The order of the low levels of Li₂H⁵⁺ (line, R = 1 bohr)

Two electrons move in the continuum around fixed nuclei: Li(1), Li(2) and H lie on a line in that order, with spacing R, where R = 1. In atomic units Ĥ = h₁ + h₂ + 1/r₁₂, with h = −∇²/2 − 3/r_Li(1) − 3/r_Li(2) − 1/r_H. Energies omit the nuclear repulsion, 3/1 + 9/1 + 3/2 = 13.5. The point group is C∞v, of whose rotations about the z axis only multiples of 45° are used to sort the states. Levels are numbered 1¹Σ⁺, 2¹Σ⁺, … in each sector. How much of their order can be proved?

Bounds are rounded outwards (lower ones down, upper ones up). Gaps come from the printed numbers.

The states of h below −1.23 are counted by the eigenvalues above 1 of its Birman–Schwinger kernel. Expanding that in 1950 Sturmians, with a bound on the rest, shows that eigenvalue number 30 is at most 0.977, so there are only 29: 9×σ + 6×π + 3×δ + φ. Gaussian orbitals |i⟩ approximate those, and 3×σ + 2×π more allow for correlation. Bounds on their residuals prove h ≥ Σ eᵢ|i⟩⟨i| − 1.23(1 − P), where P projects on all 36. These are the main ones used below, with their radius about the centre of charge, their mean inverse distance from each kind of centre (which shows where they sit) and their e:

orbital | √⟨r²⟩ | ⟨1/r_Li(1)⟩ | ⟨1/r_Li(2)⟩ | ⟨1/r_H⟩ | e
1σ | 0.650 | 1.80 | 2.36 | 0.78 | −8.948
2σ | 0.838 | 2.36 | 1.86 | 0.77 | −7.087
1π | 1.17 | 0.95 | 1.05 | 0.65 | −4.101
3σ | 1.47 | 0.68 | 1.12 | 1.47 | −3.874
4σ | 1.6 | 0.93 | 0.78 | 0.66 | −3.155
5σ | 1.9 | 0.87 | 0.77 | 0.47 | −2.757

Without repulsion a configuration has its bare energy, the sum of its e. A state with an electron outside P is only known to lie above −8.948 − 1.23 = −10.178, a ceiling on every bound from these orbitals. Bazley's projection restores part of the repulsion: by Cauchy–Schwarz, 1/r₁₂ is at least the operator that is (Q r₁₂ Q)⁻¹ on a set Q of configurations and 0 elsewhere, so that replacement lowers every level. Here Q holds all 1296 products, and the true Ĥ in the same space gives upper bounds (22 s). Each gap is relative to the level's distance below the one-electron ion at −8.944.

level | leading configuration (uncertified) | its bare energy | lower | upper | gap
1¹Σ⁺ | (1σ)² 97% | −8.948 − 8.948 = −17.896 | −16.488 | −16.396 | 1.2%
1³Σ⁺ | 1σ 2σ over 99% | −8.948 − 7.087 = −16.035 | −15.109 | −15.084 | 0.41%
2¹Σ⁺ | 1σ 2σ 96% | −8.948 − 7.087 = −16.035 | −14.391 | −14.208 | 3.5%
3¹Σ⁺ | (2σ)² 93% | −7.087 − 7.087 = −14.174 | −12.879 | −12.734 | 3.8%
1³Π | 1σ 1π 98% | −8.948 − 4.101 = −13.049 | −12.203 | −12.178 | 0.77%
2³Σ⁺ | 1σ 3σ 98% | −8.948 − 3.874 = −12.822 | −12.106 | −12.083 | 0.73%
1¹Π | 1σ 1π 96% | −8.948 − 4.101 = −13.049 | −12.083 | −12.024 | 1.9%
4¹Σ⁺ | 1σ 3σ 94% | −8.948 − 3.874 = −12.822 | −11.997 | −11.927 | 2.3%
3³Σ⁺ | 1σ 4σ 95% | −8.948 − 3.155 = −12.103 | −11.429 | −11.405 | 0.98%
5¹Σ⁺ | 1σ 4σ 90% | −8.948 − 3.155 = −12.103 | −11.385 | −11.329 | 2.3%
4³Σ⁺ | 1σ 5σ 94% | −8.948 − 2.757 = −11.705 | −11.085 | −11.058 | 1.3%

The same calculation puts every other level at −11.042 or above, so exactly 5·1 + 1·2 + 4·3 + 1·6 = 25 states lie lower, counting each level's spin and spatial degeneracy. The proved order is 1¹Σ⁺ < 1³Σ⁺ < 2¹Σ⁺ < 3¹Σ⁺ < 1³Π < {2³Σ⁺, 1¹Π} < 4¹Σ⁺ < 3³Σ⁺ < 5¹Σ⁺ < 4³Σ⁺, with overlapping enclosures in braces.

Separate Temple–Lehmann bounds with correlated Gaussians narrow 1¹Σ⁺ to [−16.4028864, −16.4028327], 1³Σ⁺ to [−15.0861986, −15.0861532], 2¹Σ⁺ to [−14.22512, −14.22463] and 1³Π to [−12.18501, −12.18102].

Where one configuration makes up at least half of both a triplet and a singlet of the same symmetry, the best of these enclosures test Hund's rule. The means are those of the pure configuration in each spin:

configuration | levels | ⟨r₁₂⟩ | ⟨1/r₁₂⟩ | singlet − triplet | lower level
1σ 2σ | 1³Σ⁺, 2¹Σ⁺ | 1.18, 0.704 | 0.959, 1.94 | [0.8610332, 0.8615686] | triplet
1σ 1π | 1³Π, 1¹Π | 1.30, 1.17 | 0.898, 1.10 | [0.09802, 0.16101] | triplet
1σ 3σ | 2³Σ⁺, 4¹Σ⁺ | 1.54, 1.50 | 0.766, 0.948 | [0.086, 0.179] | triplet
1σ 4σ | 3³Σ⁺, 5¹Σ⁺ | 1.60, 1.59 | 0.727, 0.809 | [0.020, 0.100] | triplet